An exciton in a dielectric quantum well

Both carriers lie in the midplane of a slab of width L = 2, with 3/2 times its surroundings' permittivity, so v = 1/r + 2Σ 0.2ⁿ/√(r² + 4n²) over n ≥ 1. In excitonic units the relative motion in the continuum plane has H = −½∇² + V, with V = −v. Enclose E, the lowest level with angular momentum m = 2.

Bounds are rounded outwards (lower ones down, upper ones up), and coefficients so as to lower each tangent and raise the parabola. Gaps and percentages come from the printed numbers.

On radial functions, with measure r dr, H = −½(d²/dr² + (1/r)d/dr) + 2/r² + V. Near 0, v ≈ 1/r + 0.2231, and far out v ≈ 1.5/r − 1.875/r³. Since V ≥ −1.5/r, the Coulomb level with no nodes, n = 5/2, gives E ≥ −1.5²/(2·2.5²) = −9/50. V is convex in 1/r, so it lies above its tangent at r = 4.7, −0.0191 − 1.352/r. Hence E ≥ −0.0191 − 1.352²/(2·2.5²) ≥ −0.1654. V is concave in r², so it lies below the parabola −0.3383 + 0.002678r² that touches at r = 6.4. Its frequency is ω = √0.005356, so E ≤ −0.3383 + 3ω ≤ −0.1187.

The positive function ψ = r² (r + 1.6)^(0.272) exp(−0.57r) has
  Hψ/ψ = V − 0.16245 + 1/r + 0.58004/(r + 1.6) + 0.099008/(r + 1.6)².
Interval arithmetic shows that this exceeds −0.163 everywhere, so by Barta's theorem E does too.
Some values, each from the unrounded v:
r | r·v | V | tangent | parabola | Hψ/ψ
0.2 | 1.04 | −5.22 | −6.78 | −0.338 | −0.0318
0.6 | 1.13 | −1.88 | −2.27 | −0.337 | −0.0928
1 | 1.20 | −1.20 | −1.37 | −0.336 | −0.126
3 | 1.39 | −0.463 | −0.470 | −0.314 | −0.161
4 | 1.42 | −0.356 | −0.357 | −0.295 | −0.162
6 | 1.46 | −0.243 | −0.244 | −0.242 | −0.161
8 | 1.48 | −0.184 | −0.188 | −0.167 | −0.160
10 | 1.48 | −0.148 | −0.154 | −0.0705 | −0.160
30 | 1.50 | −0.0499 | −0.0642 | 2.07 | −0.161

Temple's E ≥ ⟨H⟩ − variance/(ρ − ⟨H⟩) needs a floor ρ under all but one level of m = 2. The tangent at r = 8.6, with n = 7/2, gives −0.0045 − 1.44²/(2·3.5²) ≥ −0.0892. That is used as ρ. The trial φ = r² (1 + 0.22r)exp(−0.62r) has Hφ = r² (0.0652 − 0.042284r)exp(−0.62r) + (V + 1/r)φ, so ⟨H⟩ ≈ 0.1344 − 0.2951 = −0.1607, the first term being kinetic, with variance 1.82e-5. Subtracting 1.82e-5/0.0715 gives E ≥ −0.1610.

Lehmann's and Ritz's bounds from r² (1 + (α − 0.4)r)exp(−αr), with a geometric sequence of α chosen afresh in each row. The moments (uncertified) are Ritz's, and the variance is that of the mixture with the highest Temple bound. Gaps are relative to the binding at the best upper bound.
functions | first α | ratio | ⟨r⟩ | ⟨v⟩ | variance | lower | upper | gap/binding | seconds, given the α
1 | 0.62 | – | 5.70 | 0.295 | 1.8e-5 | −0.16098 | −0.16072 | 0.0016 | 0.008
2 | 0.54 | 1.3 | 5.62 | 0.301 | 1.0e-6 | −0.1608066 | −0.1607987 | 4.9e-5 | 0.009
3 | 0.54 | 1.2 | 5.62 | 0.300 | 2.8e-7 | −0.1608065 | −0.1608027 | 2.4e-5 | 0.006
5 | 0.6 | 1.3 | 5.62 | 0.300 | 1.8e-9 | −0.160803209 | −0.160803195 | 8.7e-8 | 0.01

So −0.160803209 ≤ E ≤ −0.160803195. Half of the variance comes from r < 2.5 with one function, and from r < 13 with 5. Relative to the binding energy, the earlier lower bounds fall short of the best upper one by 12% (Coulomb), 2.9% (tangent) and 1.4% (Barta).

Varying L:
L | tangent | parabola | lower | upper
0.7 | −0.1775 | −0.1238 | −0.17535 | −0.17534
1.4 | −0.1713 | −0.1214 | −0.16744 | −0.16743
2 | −0.1654 | −0.1187 | −0.16081 | −0.16080
2.8 | −0.1577 | −0.1149 | −0.15294 | −0.15293
5.6 | −0.137 | −0.1029 | −0.13340 | −0.13339